A moment bootstrap for the Hubbard model on a two-dimensional net with hexagons, 8-rings and four sites per cell at n = 1

Spin-½ electrons move on an infinite two-dimensional lattice with sites A, B, C and D in each cell. Each cell's bonds, with the far end's cell offset in brackets, are of three types:
  α: A–B, A–D
  β: C–D, B–C(1,1)
  γ: B–D(1,0), D–B(1,0)
Coordination numbers are 2 for A and C, and 4 for B and D.

  H = −Σ_bonds t T_ij + Σ_sites (U/2) q_i²,

with T_ij = Σ_σ (c†_iσ c_jσ + h.c.) and q_i = n_i − 1. Here t = 1 and U = 8. There is n = 1 electron per site, and e is the ground-state energy per site. Which families of operators raise the lower bound on e most?

Bounds on e are rounded outwards (lower ones down, upper ones up). Gaps and percentages come from the rounded bounds.

For any operators O_a, the matrix ⟨O_a† O_b⟩ is positive semidefinite. The expectation values (moments) of a ground state averaged over the symmetries of H, particle–hole included, obey this. So the least energy of all symmetric moments that do, and that have the given density, is a lower bound, which a sum of squares certifies. Sites are named by position, so B10 is site B of cell (1,0). The equations of motion
  [c↑(A00), H] = 8(n↓(A00) − ½) c↑(A00) − [c↑(B00) + c↑(D00)],
  [c↑(B10), H] = −[c↑(D00) + c↑(A10) + c↑(D20) + c↑(C21)] + 8(n↓(B10) − ½) c↑(B10),
  [c↑(C11), H] = −[c↑(B00) + c↑(D11)] + 8(n↓(C11) − ½) c↑(C11)
suggest which O to try.

Positive density matrices on single bonds, kept throughout, give e ≥ −1.6056. At that optimum the amplitudes g = ⟨c†_i↑ c_j↑⟩ around site B have Σg² = 4 × 0.416² ≈ 0.692, above Pauli's limit ⟨n↑⟩(1 − ⟨n↑⟩) = 0.500 × 0.500 ≈ 0.250. Operators are taken from windows: those of radius 0 to 3, counted in bonds, around the site B00 hold 1, 5, 13 and 27 sites. Taking as O every c_i and c†_i in the largest window gives −1.1982. That optimum has Σg² = 4 × 0.241² ≈ 0.232. The site is empty, spin up, spin down or doubly occupied with probabilities 0.031, 0.469, 0.469 and 0.031, for which Cauchy–Schwarz allows 0.469(√0.031 + √0.031)² ≈ 0.058, so no state has these moments. Adding b_iσ = (2n_i,−σ − 1)c_iσ gives −0.5964. With windows of radius 0, 1, 2 and 3 this bound is −1.6056, −0.7252, −0.6041 and −0.5964.

Upper bounds come from trial states. Uncorrelated sites, filled at random so as to minimize just the on-site terms, have energy 0. A Hartree–Fock state in a doubled cell (local spins up to 0.47, hardly any net spin) gives e ≤ −0.3618. Separate strips holding 8/9 of the bonds, in matrix-product states of bond dimension 120, give e ≤ −0.3871. A gap is the distance from a lower bound to −0.3871, relative to the energy 0.3871 gained over the uncorrelated sites.

Each round now tries every remaining family and keeps the best. One-site operators fill the window of radius 2, and the others that of radius 1, which has 4 bonds. Here a pair i, j is a bond; a triple i, j, k is any three connected sites; l is two bonds from i; S is the spin. Adjoints and all spin components are included. The 3-site ρ is the density matrix of the sites A00 B00 D00, A00 B00 C11, A00 B00 D10, B00 C11 D11, B00 C10 D10 and B00 D10 B20. A ground state also has ⟨[H, O]⟩ = 0, which is tried for number-conserving O of low degree whose equation needs no new moments. Each entry is the rise of the rounded lower bound, in percent of the distance 0.2093 from −0.5964 to the upper bound, and 0 stands for anything under 0.05.
family | new moments at first | round 1 | round 2 | round 3 | round 4 | round 5 | round 6
{n_i, n_i², S_i, c†_i c_j} | 118 | 0 | 0 | 0 | 0 | 0.3 | 0.2
{c_i c_i, c_i c_j} | 36 | 0 | 0 | 0 | 0 | 0.3 | 0
q_i c_j | 102 | 10.2 | 1.0 | 0.4 | 0.8 | 1.2 | 1.1
S_i c_j | 102 | 27.9 | kept | kept | kept | kept | kept
c†_i c_j c_j | 99 | 1.1 | 0.5 | 0.1 | 1.1 | 1.4 | kept
S_i S_j | 8 | 0 | 0 | 0 | 0 | 0 | 0
q_i q_j c_k | 324 | 0 | 0 | 0 | 0 | 0.1 | 0.1
q_i c_l | 149 | 0 | 0.1 | 0.1 | 0.1 | 0.2 | 0.1
S_i c_l | 149 | 3.9 | 11.6 | kept | kept | kept | kept
3-site ρ | 192 | 9.2 | 6.5 | 0.7 | kept | kept | kept
⟨[H, O]⟩ = 0 | 0 | 0 | 0.5 | 0 | 1.9 | kept | kept
Once S_i c_j is in, the gain from S_i c_l grows from 3.9% to 11.6%. Once 3-site ρ is in, the gain from ⟨[H, O]⟩ = 0 grows from 0% to 1.9%. Most of what q_i c_j offered in round 1 is also supplied by S_i c_j. Most of what 3-site ρ offered in round 2 is also supplied by S_i c_l.

In the ladder each row adds to those above it. The last columns are some uncertified means at one optimum. Sums and limits use their unrounded values.
added | moments | largest matrix | seconds for this solve alone | lower bound | gap | q_i² on B and D | T_ij on α | T_ij on β | T_ij on γ | S_i·S_j on γ | Σg² | its Cauchy–Schwarz limit
bonds only | 21 | 4 | <0.1 | −1.6056 | 315% | 0.223 | 1.664 | 1.664 | 1.664 | −0.583 | 0.692 | 0.173
c_i | 52 | 27 | <0.1 | −1.1982 | 210% | 0.062 | 0.964 | 0.964 | 0.964 | −0.704 | 0.232 | 0.058
b_i | 151 | 54 | <0.1 | −0.5964 | 54% | 0.130 | 0.701 | 0.694 | 0.608 | −0.414 | 0.107 | 0.113
S_i c_j | 253 | 62 | <0.1 | −0.5381 | 39% | 0.143 | 0.689 | 0.682 | 0.572 | −0.240 | 0.100 | 0.123
S_i c_l | 410 | 74 | 0.2 | −0.5138 | 33% | 0.141 | 0.669 | 0.663 | 0.553 | −0.200 | 0.094 | 0.121
3-site ρ | 569 | 74 | 0.7 | −0.5123 | 32% | 0.139 | 0.670 | 0.665 | 0.555 | −0.190 | 0.094 | 0.119
⟨[H, O]⟩ = 0 | 569 | 74 | 0.3 | −0.5083 | 31% | 0.144 | 0.689 | 0.681 | 0.559 | −0.190 | 0.098 | 0.123
c†_i c_j c_j | 657 | 82 | 0.4 | −0.5054 | 31% | 0.144 | 0.684 | 0.676 | 0.563 | −0.191 | 0.097 | 0.123
q_i c_j | 745 | 90 | 0.6 | −0.5032 | 30% | 0.145 | 0.683 | 0.674 | 0.568 | −0.193 | 0.098 | 0.124
all the others at once | 1322 | 120 | 1 | −0.5025 | 30% | 0.145 | 0.682 | 0.673 | 0.567 | −0.195 | 0.097 | 0.124
A spin with four neighbours has Σ_j S_i·S_j ≥ −1.5. In the row 'b_i', site B holds a spin with probability 0.870, which allows −1.305, yet the sum is −1.879. The later rows respect this to 0.01 at that site.

From the bound −0.5032 after round 6, leaving out b_i costs 0.0805; c_i costs 0.0781; S_i c_j costs 0.0396; S_i c_l costs 0.0133; ⟨[H, O]⟩ = 0 costs 0.0046; 3-site ρ costs 0.0041; c†_i c_j c_j costs 0.0026; q_i c_j costs 0.0022.

The gap 0.1154 of the best bound splits among the terms of H by the difference of their uncertified means:
term | coefficient per site | mean in the bound | in the best trial state | part of the gap
q_i² on A | 1 | 0.0846 | 0.0697 | −0.0149
q_i² on B and D | 2 | 0.1451 | 0.1014 | −0.0874
q_i² on C | 1 | 0.0834 | 0.0675 | −0.0159
T_ij on α bonds | −0.5 | 0.6816 | 0.5774 | 0.0521
T_ij on β bonds | −0.5 | 0.6730 | 0.5616 | 0.0557
T_ij on γ bonds | −0.5 | 0.5668 | 0.3153 | 0.1258

Result: −0.5025 ≤ e ≤ −0.3871, a gap of 30%. The best mean-field energy found, −0.3618, is too high by 0.0253 to 0.1407.